Casimir bounds for Fe₄ as a sulfide-bridged chain

Sites 1, 4 are Fe²⁺ (s = 2); sites 2, 3 are Fe³⁺ (s = 5/2). H = Σ J Sᵢ·Sⱼ over 3 bonds (model values, cm⁻¹):
J = 300 on 2–3
J = 200 on 1–2, 3–4
Bound E₀, the lowest of its 900 energies, by splitting H into solvable pieces.

Bounds are rounded outwards (lower ones down, upper ones up). Gaps, the slack and its shares come from the printed numbers.

If H is a sum of pieces, E₀ is at least the sum of their lowest eigenvalues. S(A) sums the spins on the sites A, so S(A)² = Σ s(s+1) + 2Σ Sᵢ·Sⱼ. Two such spins of sizes a and b, coupled to c (written a ⊗ b → c), have S(A)·S(B) = [c(c+1) − a(a+1) − b(b+1)]/2. Images are under (1 4)(2 3).

Minimizing each bond, E₀ ≥ −2×200×2×(5/2 + 1) − 300×(5/2)×(5/2 + 1) = −5425. That would need S₂·S(1,3) = −7 − 8.75 = −15.75, below its minimum −13.75.

A star is a site with some of its neighbours. A linear program shares the couplings among stars:
  150 S₂·S(1,3) ≥ −150×(5/2)×(9/2 + 1) = −2062.5; likewise S₃·S(2,4)
  50 S₁·S₂ ≥ −50×2×(5/2 + 1) = −350; likewise S₃·S₄
Pairs in several pieces get their full J: 150 + 50 = 200 on 1–2; 2×150 = 300 on 2–3 (and pairs equivalent by symmetry). So E₀ ≥ −2×2062.5 − 2×350 = −4825.

Any state's mean energy bounds E₀ from above. A collinear state with 2, 4 down satisfies every bond and gives −1875 − 2×1000 = −3875. In a coupled state Sᵢ acts as gᵢS(A) (projection theorem), with g = 1 at first. Joining A to B adds the energy K times the product S(A)·S(B), where K = Σ J gᵢgⱼ over the bonds between them:
  Align S(1,3) to 9/2: g = 4/9 for s = 2 and 5/9 for s = 5/2.
  Align S(2,4) to 9/2: g = 4/9 for s = 2 and 5/9 for s = 5/2.
  S(1,3) with S(2,4), 9/2 ⊗ 9/2 → 0: product (0 − 24.75 − 24.75)/2 = −24.75, K = 2×200×(4/9)×(5/9) + 300×(5/9)×(5/9) = 15500/81, energy −42625/9.
So E₀ ≤ −42625/9, with S = 0.

method | certified E₀ | relative gap to −4745.93
3 bonds | ≥ −5425.0 | 14%
+ 2 stars | ≥ −4825.0 | 1.7%
+ mixtures of S(A)², S(B)², S(A)·S(B) (<0.1 s) | ≥ −4825.0 | 1.7%
SDP, ⟨O†O⟩ ≥ 0 for O linear in the spins (4 moments, <0.1 s) | ≥ −5523.3 | 16%
SDP, O quadratic (17 moments, <0.1 s) | ≥ −4746.54 | 0.013%
collinear | ≤ −3875.0 | 18%
coupled | ≤ −4736.1 | 0.21%
diagonalization (blocks ≤ 20, <0.1 s) | −4745.94 to −4745.93 | 0

Uncertified ⟨Sᵢ·Sⱼ⟩, averaged over images, in the ground state (coupled state in brackets): −6.29 (−6.11) on 1–2, −7.43 (−7.64) on 2–3. The last split's slack, −4745.93 + 4825 = 79.07, divides among its pieces by how far their means in that state (from unrounded correlations) exceed their minima:
piece | mean | minimum | share with images
50 S₁·S₂ | −314.7 | −350 | 89%
150 S₂·S(1,3) | −2058.3 | −2062.5 | 11%

Diagonalization finds S = 0 for the ground state. It puts other total spins, led by 1, above −4633.6, so at least 112.33 cm⁻¹ higher.